Closed-form bounds for a C₁₄H₁₄ hydrocarbon with one hexagon in the Hubbard model

The molecule is C₁₄H₁₄, with the SMILES C=CC=Cc1ccc(C(=C)C=C)cc1. Its 14 carbons, numbered in that order, have one π orbital each, and the 14 bonds are 1–2–…–10, 11–12, 13–14, 5–14, 8–13 and 9–11. The Hamiltonian is H = −t Σ hᵢⱼ + U Σ nᵢ↑nᵢ↓, where hᵢⱼ = Σσ (c†ᵢσ cⱼσ + h.c.) hops along a bond. Here t = 1 and U = 1, so energies are in units of t.

We bracket E₀, the lowest energy of this finite lattice model with 14 π electrons, from the bond graph and its spectrum. Working figures are rounded, while bounds come from interval arithmetic.

Bounds are rounded outwards (lower ones down, upper ones up), and working figures to the nearest. Gaps and percentages come from the printed bounds, and a percentage after “at least” is rounded down.

The graph is bipartite, with the seven atoms 1, 3, 5, 7, 9, 12 and 13 on one sublattice and seven on the other, so by Lieb's theorem the ground state has spin 0. Its adjacency matrix A has no zero eigenvalues, and the eigenvalues are ±x, where y = x² solves y⁷ − 14y⁶ + 74y⁵ − 188y⁴ + 243y³ − 156y² + 44y − 4 = 0. So x = 2.26984, 1.89673, 1.54310, 1.13100, 1, 0.64965 and 0.40973. Dropping the repulsion gives E₀ ≥ −2Σx ≥ −17.801.

Langer and Mattis's bound splits H − 3.5 by spin, into two copies of Tσ + 0.25Σsᵢ(nᵢσ − ½), where Tσ is one spin's hopping and sᵢ = 2nᵢ,−σ − 1 = ±1 is conserved. With s the diagonal matrix of those signs, each is at least −½tr√(A² + 0.0625 − 0.25(As + sA)). Changing sign on one sublattice reverses only the last term, so by concavity it can be dropped:
E₀ ≥ 3.5 − tr√(A² + 0.0625) ≈ 3.5 − 2(2.2836 + 1.9131 + 1.5632 + 1.1583 + 1.0308 + 0.6961 + 0.4800) = −14.7502, and the certified bound is E₀ ≥ −14.751.

Counting closed walks avoids the eigenvalues. From tr A² = 28, Jensen's inequality gives E₀ ≥ 3.5 − 14√(2 + 0.0625) ≥ −16.606. The graph has 14 bonds, 17 two-bond paths, 20 three-bond paths, three three-armed stars and one 6-cycle, so tr A⁴ = 2×14 + 4×17 = 96 and tr A⁶ = 2×14 + 12×17 + 6×20 + 12×3 + 12×1 = 400. The Gauss rule with these moments of y = x² has nodes at the roots of 35y² − 182y + 124, 0.8064 and 4.3936, with weights 9.3416 and 4.6584. It can only overestimate √(y + 0.0625), whose fourth derivative is negative, so E₀ ≥ −15.042, which recovers 84% of the 1.855 that Jensen lost.

From above, the free determinant has double occupancy 1/4 on each atom, so E₀ ≤ 3.5 − 2Σx ≤ −14.300.

The free determinant Φ can also be mixed with Σ(nᵢ↑ − ½)(nᵢ↓ − ½)Φ. Φ's bond orders pᵢⱼ = (sign A)ᵢⱼ are 0.873 (1–2), 0.480 (2–3), 0.797 (3–4), 0.446 (4–5), 0.590 (5–6), 0.697 (6–7), 0.604 (7–8), 0.381 (8–9), 0.823 (9–10), 0.412 (9–11) and 0.907 (11–12) up to symmetry. Before rounding, they have Σp⁴ = 3.329 over all pairs and Σp³ = 4.327 over bonds. By Wick's theorem the new state has norm² v = (14 + 2×3.329)/16 = 1.291, and lies (17.800 + 2×4.327)/(4v) = 5.123 above Φ. This two-state mixture has about −14.300 + 2.5615 − √(2.5615² + v), and gives E₀ ≤ −14.540.

With the two-state mixture, −14.751 ≤ E₀ ≤ −14.540, a gap of 1.5% of that state's binding energy from separate atoms. A matrix-product state of bond dimension 200 reaches −14.583, so at least 20% of that gap is on the upper side. Redoing the closed-form constructions at other U gives:

U | E₀ ≥ | ≤ free determinant | ≤ two-state mixture | gap to the best of these
0.25 | −16.955 | −16.925 | −16.940 | 0.089%
0.5 | −16.166 | −16.050 | −16.112 | 0.34%
2 | −12.458 | −10.800 | −11.662 | 6.8%
3 | −10.700 | −7.300 | −9.002 | 19%
4 | −9.321 | −3.800 | −6.455 | 44%